Weighted clusters for the spin-1/2 Heisenberg model on the rhombus-decorated CdSO₄ net, J = (1, 1)

Spins 1/2 sit on the infinite CdSO₄ net with every bond replaced by two paths of two bonds. Its 3D cell has ten sites (A1, A2, B1 to B4, C1 to C4), and B1(−1,0,0) is B1 shifted by (−1,0,0) cells. Each cell's 16 bonds form two symmetry classes:
class 1, J₁ = 1: A1–B1, A1–B1(−1,0,0), A1–B4, A1–B4(1,0,0), A2–B2, A2–B2(0,−1,0), A2–B3, A2–B3(0,−1,0) (making one-dimensional strands)
class 2, J₂ = 1: A1–C1, A1–C2, A1–C3, A1–C4(0,0,1), A2–C1, A2–C2, A2–C3(0,0,−1), A2–C4 (making one-dimensional strands)
H = Σ J Sᵢ·Sⱼ counts each bond once, with ħ = 1. Bound the ground-state energy per site, e.

Bounds are rounded outwards (lower ones down, upper ones up), and a tiny safety margin can shift even round values. Gaps and percentages come from the printed numbers.

Let c₁, c₂ be the means of ⟨S·S⟩ over each class. Then e = 0.8 c₁ + 0.8 c₂. Adding angular momenta shows 4c₁ + 4c₂ ≥ −5/2 on an eight-arm star. Multiplying by 0.2 gives e ≥ −0.5000.

Any state bounds e from above. These repeat a unit along the given cell vectors, perhaps with commuting or disjoint gates on top, so that interval arithmetic can evaluate them on the infinite lattice.
optimized unit | repeated by | e ≤
ten unentangled spins | (1,0,0) (0,1,0) (0,0,1) | −0.4 + 10⁻⁶
ten spins with 16 commuting gates exp(−iθSᶻSᶻ), one a bond, in local axes | (1,0,0) (0,1,0) (0,0,1) | −0.4878
one 10-site cluster | (1,0,0) (0,1,0) (0,0,1) | −0.4590
one 10-site cluster joined by two 4-site gates | (1,0,0) (0,1,0) (0,0,1) | −0.4863

For Anderson's cluster bound, spread one cell's total couplings, 8 for c₁ and 8 for c₂, over the matching terms in a cluster, to make an operator W. Averaged over its symmetry copies, ⟨W⟩ = 10e in the ground state, so e ≥ λ/10 for its lowest eigenvalue λ. The weights can be tuned, and other terms added with weights that cancel over equivalent places, since neither changes that average. These are six of 50 clusters tried with tuned weights, each the best trade-off of bound and simplicity in its size range, except V, picked as a weaker contrast:
I, A1 with four of its eight neighbours: A1, B1(−1,0,0), C1, C3, B1
II, A1 with seven of its eight neighbours: A1, B1(−1,0,0), C1, C3, B1, C2, C4(0,0,1), B4
III, A1 with its eight neighbours and one further site: A1, B1(−1,0,0), C1, C3, B1, C2, C4(0,0,1), B4, B4(1,0,0), A1(−1,0,0)
IV, A1 with its eight neighbours and four further sites: A1, B1, B4, B1(−1,0,0), B4(1,0,0), A1(1,0,0), A1(−1,0,0), C1, C2, C3, C4(0,0,1), A2, A2(0,0,1)
V, C1 with its two neighbours and ten further sites: C1, A1, A2, C3, C3(0,0,−1), C4, C4(0,0,1), A1(0,0,−1), A2(0,0,1), B1, B3, B1(−1,0,0), B3(0,−1,0)
VI, a class-1 square with its twelve neighbours: A1, B1, A1(1,0,0), B4(1,0,0), B4, B1(1,0,0), B1(−1,0,0), B4(2,0,0), C1, C2, C3, C1(1,0,0), C2(1,0,0), C3(1,0,0), C4(0,0,1), C4(1,0,1)

The table has certified lower bounds on e, with the number of free weights in brackets. The gap is from a row's best bound to the best trial state's energy, relative to that energy's magnitude, 0.4878.
cluster | sites | bonds by class | equal weights | tuned weights | added pair terms | added four-site terms | gap | seconds
I | 5 | 2+2 | −0.6001 | none free | none free | none free | 23% | <0.1
II | 8 | 3+4 | −0.5171 | −0.5171 (3) | −0.5171 (8) | −0.5171 (57) | 6.0% | 0.3
III | 10 | 6+4 | −0.5406 | −0.5001 (2) | −0.5001 (5) | −0.5001 (50) | 2.5% | 0.4
IV | 13 | 8+8 | −0.6131 | −0.5001 (2) | none free | none free | 2.5% | 0.7
V | 13 | 4+10 | −0.6286 | −0.5659 (4) | −0.5633 (11) | −0.5630 (90) | 15% | 33
VI | 16 | 8+8 | −0.4982 | −0.4980 (1) | −0.4965 (4) | not run | 1.8% | 9
On VI, tuned weights close 1.9% of the gap from −0.4982 and added pair terms 14%. The 10 sites of III beat the 13 of V by 0.0629.

Number the sites of III from 1 to 10. Each row's terms share its weight evenly.
for | terms | equal weight | mean in a ground state of that W | tuned weight
c₁ | 1–2, 1–8 | 8/3 | −0.242 | 4
c₁ | 1–5, 1–9 | 8/3 | −0.280 | 4
c₁ | 2–10, 8–10 | 8/3 | −0.488 | 0
c₂ | 1–3, 1–4, 1–6, 1–7 | 8 | −0.339 | 8
Equal weights let c₁ be −0.488 on 2–10 but −0.242 on the equivalent 1–2. Tuning gives these two terms the weights 0 and 2.0, and both means become −0.312 in a mixture of the tuned W's lowest states. For total Sᶻ = 2, 3, 4, 5, W's lowest levels are −5.0000, −5.0000, −5.0000, 4.0000, and no other sector goes below the least of them. With these rounded weights, interval Cholesky factorization proves W ≥ −5.0001, so e ≥ −0.5001.

The best lower bound is the table's entry for VI with added pair terms, whose certificate isn't printed. So −0.4965 ≤ e ≤ −0.4878, which is 0.0878 to 0.0965 below the unentangled state's −0.4. Quantum Monte Carlo on 1440 sites at temperature 1/40 gives an uncertified −0.4920 ± 0.0001, 52% of the way from the lower bound to the upper.
uncertified mean | optimum of cluster VI | best trial state | difference × coefficient in e
c₁ | −0.3033 | −0.3049 | −0.0013
c₂ | −0.3172 | −0.3049 | 0.0098
The last column adds up to 0.0085, which differs from cluster VI's gap of 0.0087 owing to rounding.

Retuning cluster III, without added terms, at other values of J₂ gives these bounds, beside its uncertified means:
J₂ | e ≥ | c₁ | c₂
0.25 | −0.3359 | −0.37 | −0.21
0.5 | −0.3838 | −0.35 | −0.26
0.75 | −0.4394 | −0.33 | −0.29
1.25 | −0.5641 | −0.30 | −0.33
1.5 | −0.6306 | −0.28 | −0.34
2 | −0.7685 | −0.26 | −0.35
Used as a trial state at another J₂, the original ground state has energy e + (0.8 c₂)(J₂ − 1), which can't be below that row's bound. Since e ≤ −0.4878, J₂ = 2 gives c₂ ≥ (−0.7685 + 0.4878)/0.8 ≥ −0.351 and J₂ = 0.5 gives c₂ ≤ (−0.3838 + 0.4878)/(−0.4) ≤ −0.260.